Temple's inequality for hard-core bosons on a square antiprism

The bonds ⟨ij⟩ are 1–2, 1–3, 1–7, 1–8, 2–3, 2–4, 2–8, 3–4, 3–5, 4–5, 4–6, 5–6, 5–7, 6–7, 6–8, 7–8. N bosons, at most one to a site, have H = Σ [V nᵢnⱼ − t(bᵢ†bⱼ + bⱼ†bᵢ)]. Enclose the lowest eigenvalue E₀ for
  (a) N = 5; t = 1; V = −1
  (b) N = 5; t = 3; V = −1
  (c) N = 5; t = 3 on 1–2, 1–8, 2–3, 3–4, 4–5, 5–6, 6–7, 7–8 and 1 elsewhere; V = 8 on 1–2, 1–8, 2–3, 3–4, 4–5, 5–6, 6–7, 7–8 and −1 elsewhere

Bounds on energies and overlaps are rounded outwards (lower ones down, upper ones up). Percentages come from the rounded numbers as printed.

(a) No off-diagonal element is positive, so by Perron–Frobenius some ground state is nonnegative and has every symmetry. Up to the site permutations (1 2 3 4 5 6 7 8) and (1 3)(4 8)(5 7), the amplitudes (with their weights) are ψ₁ on 11111000 (8), ψ₂ on 11110100 (16), ψ₃ on 11101100 (16), ψ₄ on 11101010 (8), ψ₅ on 11011010 (8). The weight w counts the configurations that share an amplitude. H is symmetric for the squared norm Σ wψ², and ⟨H⟩ = Σ wψ(Hψ)/Σ wψ². On the amplitudes, H acts as
  (Hψ)₁ = −7ψ₁ − 4ψ₂ − 2ψ₃
  (Hψ)₂ = −2ψ₁ − 7ψ₂ − 3ψ₃ − ψ₄ − ψ₅
  (Hψ)₃ = −ψ₁ − 3ψ₂ − 8ψ₃ − ψ₄ − 2ψ₅
  (Hψ)₄ = −2ψ₂ − 2ψ₃ − 8ψ₄ − 2ψ₅
  (Hψ)₅ = −2ψ₂ − 4ψ₃ − 2ψ₄ − 7ψ₅

Delete row and column 3. What is left maps (4, 4, 5, 4) to (−44, −45, −56, −46), so none of its levels is below the smallest entry-by-entry ratio of the second vector to the first (Barta). By interlacing, the second level of these equations is at least β = −23/2. Then ⟨(H − E₀)(H − β)⟩ ≥ 0 gives E₀ ≥ ⟨H⟩ − σ²/(β − ⟨H⟩), for a state of variance σ² with ⟨H⟩ < β (Temple), while E₀ ≤ ⟨H⟩.

ψ = (3, 3, 4, 4, 4) has Hψ = (−41, −47, −56, −54, −58), and
  ⟨ψ|ψ⟩ = 72 + 144 + 256 + 128 + 128 = 728
  ⟨ψ|Hψ⟩ = −984 − 2256 − 3584 − 1728 − 1856 = −10408
  ⟨Hψ|Hψ⟩ = 13448 + 35344 + 50176 + 23328 + 26912 = 149208
So ⟨H⟩ = −10408/728 = −1301/91 ≤ −14.2967 and σ² = 149208/728 − (10408/728)² ≈ 0.5603. In terms of the three sums, Temple's bound is (β⟨ψ|Hψ⟩ − ⟨Hψ|Hψ⟩)/(β⟨ψ|ψ⟩ − ⟨ψ|Hψ⟩), so E₀ ≥ [−(23/2)·(−10408) − 149208]/[−(23/2)·728 + 10408] = −7379/509 ≥ −14.4971.

ψ = (6, 7, 8, 7, 8) has Hψ = (−86, −100, −114, −102, −116), and
  ⟨ψ|ψ⟩ = 288 + 784 + 1024 + 392 + 512 = 3000
  ⟨ψ|Hψ⟩ = −4128 − 11200 − 14592 − 5712 − 7424 = −43056
  ⟨Hψ|Hψ⟩ = 59168 + 160000 + 207936 + 83232 + 107648 = 617984
So ⟨H⟩ = −43056/3000 = −14.352 and σ² = 617984/3000 − (43056/3000)² ≈ 0.0148. Then E₀ ≥ [−(23/2)·(−43056) − 617984]/[−(23/2)·3000 + 43056] ≥ −14.3572. This state's squared overlap with the ground state is at least (β − ⟨H⟩)/(β − E₀) (Eckart), and so by the lower bound at least 0.998.

Hence −14.3572 ≤ E₀ ≤ −14.352, a gap of 0.071% of the trial energy's depth below the best unsymmetrized configuration (at −7). Numerically (uncertified) E₀ ≈ −14.35405, so the lower bound has 61% of the slack.

(b) Now
  (Hψ)₁ = −7ψ₁ − 12ψ₂ − 6ψ₃
  (Hψ)₂ = −6ψ₁ − 9ψ₂ − 9ψ₃ − 3ψ₄ − 3ψ₅
  (Hψ)₃ = −3ψ₁ − 9ψ₂ − 14ψ₃ − 3ψ₄ − 6ψ₅
  (Hψ)₄ = −6ψ₂ − 6ψ₃ − 12ψ₄ − 6ψ₅
  (Hψ)₅ = −6ψ₂ − 12ψ₃ − 6ψ₄ − 11ψ₅

Delete row and column 3. What is left maps (4, 4, 5, 5) to (−76, −90, −114, −109), so β = −114/5.

ψ = (2, 3, 4, 3, 4) has Hψ = (−74, −96, −122, −102, −128), and
  ⟨ψ|ψ⟩ = 32 + 144 + 256 + 72 + 128 = 632
  ⟨ψ|Hψ⟩ = −1184 − 4608 − 7808 − 2448 − 4096 = −20144
  ⟨Hψ|Hψ⟩ = 43808 + 147456 + 238144 + 83232 + 131072 = 643712
So ⟨H⟩ = −20144/632 = −2518/79 ≤ −31.8734 and σ² = 643712/632 − (20144/632)² ≈ 2.6169. Then E₀ ≥ [−(114/5)·(−20144) − 643712]/[−(114/5)·632 + 20144] ≥ −32.1619.

ψ = (9, 12, 15, 13, 16) has Hψ = (−297, −384, −480, −414, −506), and
  ⟨ψ|ψ⟩ = 648 + 2304 + 3600 + 1352 + 2048 = 9952
  ⟨ψ|Hψ⟩ = −21384 − 73728 − 115200 − 43056 − 64768 = −318136
  ⟨Hψ|Hψ⟩ = 705672 + 2359296 + 3686400 + 1371168 + 2048288 = 10170824
So ⟨H⟩ = −318136/9952 ≤ −31.9670 and σ² = 10170824/9952 − (318136/9952)² ≈ 0.0962. Then E₀ ≥ [−(114/5)·(−318136) − 10170824]/[−(114/5)·9952 + 318136] ≥ −31.9776. This state's squared overlap with the ground state is at least 0.998.

Hence −31.9776 ≤ E₀ ≤ −31.9670, a gap of 0.042% of the trial energy's depth below the best unsymmetrized configuration (at −7). Numerically E₀ ≈ −31.9715, so the lower bound has 58% of the slack.

(c) Now
  (Hψ)₁ = 29ψ₁ − 8ψ₂ − 2ψ₃
  (Hψ)₂ = −4ψ₁ + 18ψ₂ − 5ψ₃ − 3ψ₄ − ψ₅
  (Hψ)₃ = −ψ₁ − 5ψ₂ + 17ψ₃ − 3ψ₄ − 4ψ₅
  (Hψ)₄ = −6ψ₂ − 6ψ₃ + 10ψ₄ − 6ψ₅
  (Hψ)₅ = −2ψ₂ − 8ψ₃ − 6ψ₄ + 7ψ₅

Delete row and column 5. What is left maps (1, 2, 2, 4) to (9, 10, 11, 16), so β = 4.

ψ = (0, 1, 2, 3, 4) has Hψ = (−12, −5, 4, −12, −8), and
  ⟨ψ|ψ⟩ = 16 + 64 + 72 + 128 = 280
  ⟨ψ|Hψ⟩ = −80 + 128 − 288 − 256 = −496
  ⟨Hψ|Hψ⟩ = 1152 + 400 + 256 + 1152 + 512 = 3472
So ⟨H⟩ = −496/280 = −62/35 ≤ −1.7714 and σ² = 3472/280 − (496/280)² ≈ 9.2620. Then E₀ ≥ [4·(−496) − 3472]/[4·280 + 496] = −341/101 ≥ −3.3763.

ψ = (2, 5, 7, 14, 16) has Hψ = (4, −11, −14, −28, −38), and
  ⟨ψ|ψ⟩ = 32 + 400 + 784 + 1568 + 2048 = 4832
  ⟨ψ|Hψ⟩ = 64 − 880 − 1568 − 3136 − 4864 = −10384
  ⟨Hψ|Hψ⟩ = 128 + 1936 + 3136 + 6272 + 11552 = 23024
So ⟨H⟩ = −10384/4832 = −649/302 ≤ −2.1490 and σ² = 23024/4832 − (10384/4832)² ≈ 0.1467. Then E₀ ≥ [4·(−10384) − 23024]/[4·4832 + 10384] = −1345/619 ≥ −2.1729. This state's squared overlap with the ground state is at least 0.996.

Hence −2.1729 ≤ E₀ ≤ −2.1490, a gap of 0.17% of the trial energy's depth below the best unsymmetrized configuration (at 12). Numerically E₀ ≈ −2.1550, so the lower bound has 75% of the slack.